A ground-state mean from energy bounds: the transverse-field Ising model on an infinite chain of period four

Each site has a spin ½ with Pauli matrices X, Y, Z, and a string is a product of these. H is the sum of h over all shifts of the site numbers by multiples of 4. Its ground-state energy is e₀ for each copy of h. Enclose ⟨O⟩ in any ground state that those shifts leave unchanged, for
  (a) h = 2Z₁Z₂ + Z₂Z₃ + Z₃Z₄ + Z₄Z₅ − 4X₁ − 2X₂ − 2X₃ − 2X₄
    O = −Z₁Z₂ − Z₂Z₃ − Z₃Z₄ − Z₄Z₅
  (b) h = −Z₁Z₂ + 3Z₂Z₃ − Z₃Z₄ + 3Z₄Z₅ − 5X₁ − 4X₂ − X₃ − 5X₄
    O = Z₁Z₂ − Z₂Z₃ + Z₃Z₄ − Z₄Z₅
  (c) h = −Z₁Z₂ − 3Z₂Z₃ − Z₃Z₄ − Z₄Z₅ − 5X₁ − X₂ − X₃ − X₄
    O = Z₁Z₂ + Z₂Z₃ + Z₃Z₄ + Z₄Z₅

Bounds are rounded outwards (lower ones down, upper ones up). Percentages come from the rounded numbers as printed.

(a) For an upper bound, start from the state with X₁ = X₂ = X₃ = X₄ = 1, repeated every four sites. With c = cos θ and s = sin θ, U = exp(iθG/2) has U†PU = cP + i·sPG if P anticommutes with G. Apply U, with all its repeats, in turn for
  G = Y₁Z₂, c₁ = 24/25, s₁ = −7/25
  G = Z₂Y₃, c₂ = 24/25, s₂ = −7/25
  G = Z₃Y₄, c₃ = 24/25, s₃ = −7/25
Only products of the fixed strings have nonzero means in the starting state, so ⟨Z₁Z₂⟩ = s₁ = −7/25, ⟨Z₂Z₃⟩ = s₂ = −7/25, ⟨Z₃Z₄⟩ = s₃ = −7/25, ⟨Z₄Z₅⟩ = 0, ⟨X₁⟩ = c₁ = 24/25, ⟨X₂⟩ = c₁c₂ = 576/625, ⟨X₃⟩ = c₂c₃ = 576/625, ⟨X₄⟩ = c₃ = 24/25. This gives ⟨h⟩ = 2·(−7/25) − 7/25 − 7/25 − 4·(24/25) − 2·(576/625) − 2·(576/625) − 2·(24/25) = −10.5664.

From here on, consider only states that H's shifts leave unchanged, so that a string and its shifts have the same mean. If K = h + λO has ⟨K⟩ ≥ L in every such state, then in a ground state λ⟨O⟩ is at least L minus the trial energy.

For λ = 1, K = Z₁Z₂ − 4X₁ − 2X₂ − 2X₃ − 2X₄. On any set of mutually anticommuting strings P, Σ⟨P⟩² ≤ 1, because the operator Σ⟨P⟩P has the mean Σ⟨P⟩² and squares to that same number. These inequalities can be added with weights. The weighted sets
  2 × {Z₁Z₂, X₁}
  1 × {Z₁Z₂, X₂}
  1 × {X₃}
  1 × {X₄}
add up to 3⟨Z₁Z₂⟩² + 2⟨X₁⟩² + ⟨X₂⟩² + ⟨X₃⟩² + ⟨X₄⟩² ≤ 5. By Cauchy–Schwarz, with each squared coupling divided by its coefficient in that sum,
  ⟨K⟩² ≤ 5·(1/3 + 16/2 + 4 + 4 + 4) = 305/3,
so ⟨O⟩ ≥ (−√(305/3) + 10.5664) ≥ 0.483.

For λ = −3/2, K = (7/2)Z₁Z₂ + (5/2)Z₂Z₃ + (5/2)Z₃Z₄ + (5/2)Z₄Z₅ − 4X₁ − 2X₂ − 2X₃ − 2X₄. The weighted sets
  11 × {Z₁Z₂, X₁}
  7 × {Z₂Z₃, X₂}
  1 × {Z₂Z₃, X₃}
  6 × {Z₃Z₄, X₃}
  2 × {Z₃Z₄, X₄}
  5 × {Z₄Z₅, X₄}
  3 × {Z₄Z₅, X₅}
add up to 11⟨Z₁Z₂⟩² + 8⟨Z₂Z₃⟩² + 8⟨Z₃Z₄⟩² + 8⟨Z₄Z₅⟩² + 14⟨X₁⟩² + 7⟨X₂⟩² + 7⟨X₃⟩² + 7⟨X₄⟩² ≤ 35. By Cauchy–Schwarz,
  ⟨K⟩² ≤ 35·((49/4)/11 + (25/4)/8 + (25/4)/8 + (25/4)/8 + 16/14 + 4/7 + 4/7 + 4/7) = 77795/352,
so ⟨O⟩ ≤ (√(77795/352) − 10.5664)/(3/2) ≤ 2.867.

Hence 0.483 ≤ ⟨O⟩ ≤ 2.867, which is 30% of [−4, 4]. Numerically (uncertified, on a ring of 12 sites) ⟨O⟩ ≈ 1.034.

(b) For an upper bound, take these blocks side by side (unnormalized, with Z = 1 on ↑), repeated every four sites:
  |↑↑⟩ + 2|↑↓⟩ + 2|↓↑⟩ + |↓↓⟩ on sites 2 and 3, with ⟨X₂⟩ = ⟨X₃⟩ = 4/5, ⟨Z₂⟩ = ⟨Z₃⟩ = 0, ⟨Z₂Z₃⟩ = −3/5
  3|↑↑⟩ + 4|↑↓⟩ + 4|↓↑⟩ + 3|↓↓⟩ on sites 4 and 5, with ⟨X₄⟩ = ⟨X₅⟩ = 24/25, ⟨Z₄⟩ = ⟨Z₅⟩ = 0, ⟨Z₄Z₅⟩ = −7/25
A term's mean is the product of its parts' means in the blocks. This gives ⟨h⟩ = 3·(−3/5) + 3·(−7/25) − 5·(24/25) − 4·(4/5) − 4/5 − 5·(24/25) = −16.24.

For λ = 1, K = 2Z₂Z₃ + 2Z₄Z₅ − 5X₁ − 4X₂ − X₃ − 5X₄. The weighted sets
  4 × {Z₂Z₃, X₂}
  1 × {Z₂Z₃, X₃}
  5 × {Z₄Z₅, X₄}
  5 × {Z₄Z₅, X₅}
add up to 5⟨Z₂Z₃⟩² + 10⟨Z₄Z₅⟩² + 5⟨X₁⟩² + 4⟨X₂⟩² + ⟨X₃⟩² + 5⟨X₄⟩² ≤ 15. By Cauchy–Schwarz,
  ⟨K⟩² ≤ 15·(4/5 + 4/10 + 25/5 + 16/4 + 1 + 25/5) = 243,
so ⟨O⟩ ≥ (−√243 + 16.24) ≥ 0.651.

For λ = −2, K = −3Z₁Z₂ + 5Z₂Z₃ − 3Z₃Z₄ + 5Z₄Z₅ − 5X₁ − 4X₂ − X₃ − 5X₄. The weighted sets
  3 × {Z₁Z₂, X₁}
  4 × {Z₂Z₃, X₂}
  1 × {Z₂Z₃, X₃}
  3 × {Z₃Z₄, X₄}
  3 × {Z₄Z₅, X₄}
  2 × {Z₄Z₅, X₅}
add up to 3⟨Z₁Z₂⟩² + 5⟨Z₂Z₃⟩² + 3⟨Z₃Z₄⟩² + 5⟨Z₄Z₅⟩² + 5⟨X₁⟩² + 4⟨X₂⟩² + ⟨X₃⟩² + 6⟨X₄⟩² ≤ 16. By Cauchy–Schwarz,
  ⟨K⟩² ≤ 16·(9/3 + 25/5 + 9/3 + 25/5 + 25/5 + 16/4 + 1 + 25/6) = 1448/3,
so ⟨O⟩ ≤ (√(1448/3) − 16.24)/2 ≤ 2.865.

Hence 0.651 ≤ ⟨O⟩ ≤ 2.865, which is 28% of [−4, 4]. Numerically ⟨O⟩ ≈ 1.143.

(c) For an upper bound, take these blocks side by side, repeated every four sites:
  6|↑↑⟩ + |↑↓⟩ + |↓↑⟩ + |↓↓⟩ on sites 2 and 3, with ⟨X₂⟩ = ⟨X₃⟩ = 14/39, ⟨Z₂⟩ = ⟨Z₃⟩ = ⟨Z₂Z₃⟩ = 35/39
  3|↑↑⟩ + 2|↑↓⟩ + |↓↑⟩ + |↓↓⟩ on sites 4 and 5, with ⟨X₄⟩ = 2/3, ⟨Z₄⟩ = 11/15, ⟨X₅⟩ = 14/15, ⟨Z₅⟩ = ⟨Z₄Z₅⟩ = 1/3
This gives ⟨h⟩ = −(1/3)·(35/39) − 3·(35/39) − (35/39)·(11/15) − 1/3 − 5·(14/15) − 14/39 − 14/39 − 2/3 = −1174/117 ≤ −10.0341.

For λ = 1/2, K = −(1/2)Z₁Z₂ − (5/2)Z₂Z₃ − (1/2)Z₃Z₄ − (1/2)Z₄Z₅ − 5X₁ − X₂ − X₃ − X₄. The weighted sets
  5 × {Z₁Z₂, X₁}
  3 × {Z₂Z₃, X₂}
  3 × {Z₂Z₃, X₃}
  2 × {Z₃Z₄, X₄}
  5 × {Z₄Z₅, X₅}
add up to 5⟨Z₁Z₂⟩² + 6⟨Z₂Z₃⟩² + 2⟨Z₃Z₄⟩² + 5⟨Z₄Z₅⟩² + 10⟨X₁⟩² + 3⟨X₂⟩² + 3⟨X₃⟩² + 2⟨X₄⟩² ≤ 18. By Cauchy–Schwarz,
  ⟨K⟩² ≤ 18·((1/4)/5 + (25/4)/6 + (1/4)/2 + (1/4)/5 + 25/10 + 1/3 + 1/3 + 1/2) = 444/5,
so ⟨O⟩ ≥ (−√(444/5) + 10.0341)/(1/2) ≥ 1.221.

For λ = −1, K = −2Z₁Z₂ − 4Z₂Z₃ − 2Z₃Z₄ − 2Z₄Z₅ − 5X₁ − X₂ − X₃ − X₄. The weighted sets
  3 × {Z₁Z₂, X₁}
  2 × {Z₂Z₃, X₂}
  2 × {Z₂Z₃, X₃}
  2 × {Z₃Z₄, X₄}
  3 × {Z₄Z₅, X₅}
add up to 3⟨Z₁Z₂⟩² + 4⟨Z₂Z₃⟩² + 2⟨Z₃Z₄⟩² + 3⟨Z₄Z₅⟩² + 6⟨X₁⟩² + 2⟨X₂⟩² + 2⟨X₃⟩² + 2⟨X₄⟩² ≤ 12. By Cauchy–Schwarz,
  ⟨K⟩² ≤ 12·(4/3 + 16/4 + 4/2 + 4/3 + 25/6 + 1/2 + 1/2 + 1/2) = 172,
so ⟨O⟩ ≤ (√172 − 10.0341) ≤ 3.081.

Hence 1.221 ≤ ⟨O⟩ ≤ 3.081, which is 23% of [−4, 4]. Numerically ⟨O⟩ ≈ 1.953.